A donor in a prolate valley and a magnetic field

The masses along x, y and z are 1, 1 and 5. In effective atomic units H = ½(p_x + A_x)² + ½(p_y + A_y)² + 0.1p_z² − 1/r, with A = 1.5(−y, x, 0) for a field B = 3. Enclose E, the lowest level with L_z = m = −1 and even parity under z → −z, in the 3D continuum.

Bounds are rounded outwards (lower ones down, upper ones up). Gaps and percentages come from the printed numbers.

Without the attraction the spectrum starts at E₀ = 1.5, the lowest Landau level.

Lowering every inverse mass to 0.2 and dropping the harmonic term leaves a Coulomb level with n = 2, so E ≥ −1/(2·0.2·2²) − 1.5 ≥ −2.1250. The kinetic energy contains 0.1(p_x² + p_y² + p_z²) and 0.4(p_x² + p_y²). Each can take part of the charge, as a Coulomb problem in 3 and 2 dimensions with n ≥ 2 and 3/2. Shares in the ratio 0.8 : 1.8 give E ≥ −1/5.2 − 1.5 ≥ −1.6924. From above, the trial function r e^(−λr) with nℓ = 2p has ⟨H⟩ = 0.42λ² − 0.5λ − 1.5 + 6.75/λ², and λ = 2.2 gives E ≤ 0.8275.

To prove E ≥ ε, show that H − ε has no negative eigenvalue. For a share t of the kinetic energy, write H − ε = [t(p² + λ²)/2 − 1/r] + W. The bracket is diagonal in the Sturmians, which are Coulomb functions with the common exponent λ and ⟨1/r⟩ = 1. Its entries are tλn − 1, with n = radial nodes + ℓ + 1, so only the first few are negative. W is a sum of squares ‖Xψ‖². Projecting each Xψ on a few Sturmians can only lower it, and leaves a finite matrix (Bazley–Fox).

Take t = 0.2, λ = 1.85 and ε = 0.5577, so that W = 0.4|p_x − ip_y − 1.5i(x − iy)|² + 0.225(x² + y²) + 0.00005 in this sector, where |X|² means X†X. Drop the last term, which is positive. Let c₁ to c₈ be ψ's coefficients on (nℓ) = 2p, 3p, 4p, 4f, 5p, 5f, 6p, 6f. The bracket is nonnegative on all others, and on these it gives
  −0.26c₁² + 0.11c₂² + 0.48c₃² + 0.48c₄² + 0.85c₅² + 0.85c₆² + 1.22c₇² + 1.22c₈².
Projected on n ≤ 4, the term in |p_x − ip_y − 1.5i(x − iy)|² adds
  0.2387(c₁ − 3.512c₂ + 7.003c₃ − 1.960c₄ − 4.820c₅ + 2.518c₆ + 0.9185c₇ − 0.6013c₈)²
  + 1.255(c₂ + 0.7397c₃ + 0.5182c₄ − 1.412c₅ + 0.6377c₆ + 0.3337c₇ − 0.2184c₈)².
The term in x² + y² adds
  0.4264(c₁ − (3/2)c₂ + (3√10/10)c₃ − (2√15/15)c₄ − (√5/10)c₅ + (√30/30)c₆)²
  + 0.7463(c₂ − (3√10/5)c₃ + (8√15/105)c₄ + (3√5/5)c₅ − 0.5738c₆ − (2√35/35)c₇ + (2√15/35)c₈)²
  + 0.3909(c₃ − (25√2/22)c₅ + (2√14/11)c₇)²
  + 0.4467(c₄ − (29√2/44)c₆ + (3/11)c₈)²
  + 0.05653(c₅ − (2√7/7)c₇)²
  + 0.2617(c₆ − (√2/3)c₈)².
The sum has the diagonal 0.405, 6.01, 16.3, 2.36, 11.3, 3.78, 1.86, 1.49. Eliminating c₈ down to c₁ gives the pivots 1.49, 1.81, 2.92, 4.65, 1.88, 2.32, 1.27, 0.020. With no negative pivots, E ≥ 0.5577.

Now every square is projected on n ≤ N + 1. The upper bound is Rayleigh–Ritz's on n ≤ N, with its own λ, and both are checked in interval arithmetic.
N | functions | λ | t | lower | upper | gap/binding | seconds, given λ
2 | 1 | 3.5 | 0.1 | 0.580 | 0.83 | 0.28 | 0.06
3 | 2 | 3.5 | 0.097 | 0.6086 | 0.663 | 0.061 | 0.05
4 | 4 | 4.5 | 0.067 | 0.6137 | 0.631 | 0.020 | 0.05
6 | 9 | 4.5 | 0.067 | 0.61491 | 0.6163 | 0.0016 | 0.06
8 | 16 | 5 | 0.057 | 0.615039 | 0.615101 | 7.0e-5 | 0.06
11 | 30 | 6 | 0.042 | 0.6150555 | 0.6150590 | 4.0e-6 | 0.07
15 | 56 | 8 | 0.025 | 0.61505748 | 0.61505777 | 3.3e-7 | 0.09
The binding energy obeys 0.88494223 ≤ E₀ − E ≤ 0.88494252, and relative gaps use its lower end. The earlier lower bounds fall short of the best upper one by 310% (heaviest mass), 261% (split charge) and 6.5% (the worked projection).

At N = 8 and ε = 0.615039, W = 0.4715|p_x − ip_y − 1.5i(x − iy)|² + 0.064125(x² + y²) + 0.0715p_z² + 0.001461. Without the term in |p_x − ip_y − 1.5i(x − iy)|², the bound is −0.30; without x² + y², the bound is 0.539; without p_z², the bound is 0.51.

Keeping only the lowest angular momenta (up to max ℓ + 1 in the projections), at N = 8 and the same λ, with t searched afresh:
max ℓ | its weight in ψ at N = 15 (uncertified) | lower | upper
1 | 0.99819 | 0.6092 | 0.6180
3 | 0.00150 | 0.61481 | 0.61576
5 | 3.1e-4 | 0.615032 | 0.615117

The best Ritz function's moments (uncertified), with the first trial's in brackets, are ⟨1/r⟩ ≈ 1.02 (1.10), ⟨x² + y²⟩ ≈ 1.17 (1.24), ⟨z²⟩ ≈ 0.277 (0.310), ⟨p_x² + p_y²⟩ ≈ 3.45 (3.87) and ⟨p_z²⟩ ≈ 0.946 (0.968).

Other levels, bounded the same way:
sector | level | lower | upper | level − E ≥ | ≤
m = 0, even in z | 1 | −0.13583 | −0.13574 | −0.75089 | −0.75079
m = 0, odd in z | 1 | 0.75664 | 0.75666 | 0.14158 | 0.14161
m = −1, odd in z | 1 | 0.96435 | 0.96438 | 0.34929 | 0.34933

The sector's lowest level of H + gp_z² is concave in g, and its slope is the mean ⟨p_z²⟩. So the chords between lower bounds at ±g and E ≤ 0.61505777 enclose that mean.
g | lower at g | lower at −g | mean ≥ | ≤
0.03 | 0.64067958 | 0.58282946 | 0.85 | 1.08
0.003 | 0.61786297 | 0.61218814 | 0.935 | 0.957
0.0003 | 0.61534085 | 0.61477347 | 0.9436 | 0.9477